17 free fermions in a polyomino of 16 squares

· · · A · B
C D E F G H
I J K L · ·
M N O P · ·

A to P are unit squares. Spinless fermions fill the lowest 17 levels λₙ of the continuum −∇² in their union, which has hard walls. Bound each level and the total energy. Which particle numbers close a shell?

Bounds, including those on the gaps between levels, are rounded outwards (lower ones down, upper ones up). Gaps and percentages come from the printed bounds.

With area 16, the Li–Yau bound on the sum is 2π×17²/16 ≥ 113.4. Cutting the region into rectangles, and freeing each side that isn't entirely wall, lowers every level. A rectangle's levels are π² times the sum of (half-waves/length)² along x and y:

piece | size | hard on | levels/π²
A | 1×1 | left, right, top | 1 + (1/2)² = 5/4; too high: 1 + (3/2)² = 13/4
BH | 1×2 | right, bottom, top | (1/2)² + (1/2)² = 1/2; (1/2)² + 1 = 5/4; too high: (1/2)² + (3/2)² = 5/2
CDEIJKMNO | 3×3 | left, bottom, top | (1/6)² + (1/3)² = 5/36; (1/2)² + (1/3)² = 13/36; (1/6)² + (2/3)² = 17/36; (1/2)² + (2/3)² = 25/36; (5/6)² + (1/3)² = 29/36; (1/6)² + 1 = 37/36; (5/6)² + (2/3)² = 41/36; (1/2)² + 1 = 5/4; too high: (7/6)² + (1/3)² = 53/36
FLP | 1×3 | bottom | 0 + (1/6)² = 1/36; 0 + (1/2)² = 1/4; 0 + (5/6)² = 25/36; 1 + (1/6)² = 37/36; 1 + (1/2)² = 5/4; too high: 0 + (7/6)² = 49/36
G | 1×1 | bottom, top | 0 + 1 = 1; too high: 1 + 1 = 2

Hard partitions raise every level:

piece | size | levels/π²
A, G | 1×1 | 1 + 1 = 2; too high: 1 + 2² = 5
BH | 1×2 | 1 + (1/2)² = 5/4; 1 + 1 = 2; too high: 1 + (3/2)² = 13/4
CDEFIJKLMNOP | 4×3 | (1/4)² + (1/3)² = 25/144; (1/2)² + (1/3)² = 13/36; (1/4)² + (2/3)² = 73/144; (3/4)² + (1/3)² = 97/144; (1/2)² + (2/3)² = 25/36; (3/4)² + (2/3)² = 145/144; (1/4)² + 1 = 17/16; 1 + (1/3)² = 10/9; (1/2)² + 1 = 5/4; 1 + (2/3)² = 13/9; (3/4)² + 1 = 25/16; (5/4)² + (1/3)² = 241/144; (1/4)² + (4/3)² = 265/144; 1 + 1 = 2; too high: (5/4)² + (2/3)² = 289/144

Crouzeix–Raviart levels μₙ on triangles of diameter at most h give 1/λₙ ≤ 1/μₙ + (0.1893h)² (Liu). This proves λ₂₁ ≥ 21.8, which lets the Lehmann–Goerisch method turn 20 piecewise polynomial Ritz functions into lower bounds. Level by level, there are four lower bounds and two upper ones:

n | ≥ cut | ≥ enclosing 6×4 box | ≥ Liu | ≥ Lehmann | ≤ Ritz | ≤ partitioned
1 | 0.27 | 0.89 | 1.68 | 1.68978 | 1.68979 | 1.72
2 | 1.37 | 1.71 | 3.44 | 3.45957 | 3.45959 | 3.57
3 | 2.46 | 2.74 | 4.84 | 4.87818 | 4.87820 | 5.01
4 | 3.56 | 3.08 | 6.05 | 6.11957 | 6.11960 | 6.65
5 | 4.66 | 3.56 | 6.68 | 6.72974 | 6.72975 | 6.86
6 | 4.93 | 4.93 | 8.47 | 8.58246 | 8.58250 | 9.94
7 | 6.85 | 5.00 | 9.45 | 9.61183 | 9.61189 | 10.49
8 | 6.85 | 5.82 | 10.23 | 10.32361 | 10.32365 | 10.97
9 | 7.95 | 6.64 | 10.60 | 10.70764 | 10.70769 | 12.34
10 | 9.86 | 6.85 | 11.35 | 11.49088 | 11.49094 | 12.34
11 | 10.14 | 7.47 | 12.61 | 12.78668 | 12.78676 | 14.26
12 | 10.14 | 8.01 | 13.80 | 14.01681 | 14.01690 | 15.43
13 | 11.24 | 9.32 | 14.34 | 14.54855 | 14.54865 | 16.52
14 | 12.33 | 9.93 | 15.69 | 15.94407 | 15.94421 | 18.17
15 | 12.33 | 10.14 | 16.02 | 16.24950 | 16.24990 | 19.74
16 | 12.33 | 10.48 | 17.22 | 17.51688 | 17.51728 | 19.74
17 | 12.33 | 10.96 | 17.95 | 18.18972 | 18.19138 | 19.74

Below, bracketing sums the cut and partitioned columns, and the finer Liu row and the last row sum theirs. The other rows are separate runs. Rows with a polynomial degree use Lehmann–Goerisch and Ritz, on meshes that are plain or graded towards the re-entrant corners. Liu's totals are compared with the last upper bound.

method | size | total ≥ | total ≤ | gap/upper | time
bracketing | 5 and 4 pieces | 129 | 204 | 37% | –
Liu, h = 0.50 | 362 edges | 153.2 | – | 16% | 40 ms
Liu, h = 0.13 | 6056 edges | 180.4 | – | 1.3% | 0.5 s
degree 2 | 107 functions | no bound, as Ritz value 20 is 23.44 | 193.3 | – | 5 ms
degree 3 | 256 functions | 180.1 | 183.9 | 2.1% | 20 ms
degree 3, graded | 664 functions | 181.4 | 183.4 | 1.1% | 40 ms
degree 5, graded | 3066 functions | 182.8454 | 182.8487 | 0.0018% | 0.3 s

With λ₁₈ ≥ 19.73530, the lower bounds' mean spacing is 1.06. The widest proved gaps follow five particles (at least 1.85, or 1.7 spacings), one particle (at least 1.76, or 1.7 spacings) and 17 particles (at least 1.54, or 1.5 spacings). Even the narrowest, after 14 particles, is at least 0.30, so all 17 levels are simple.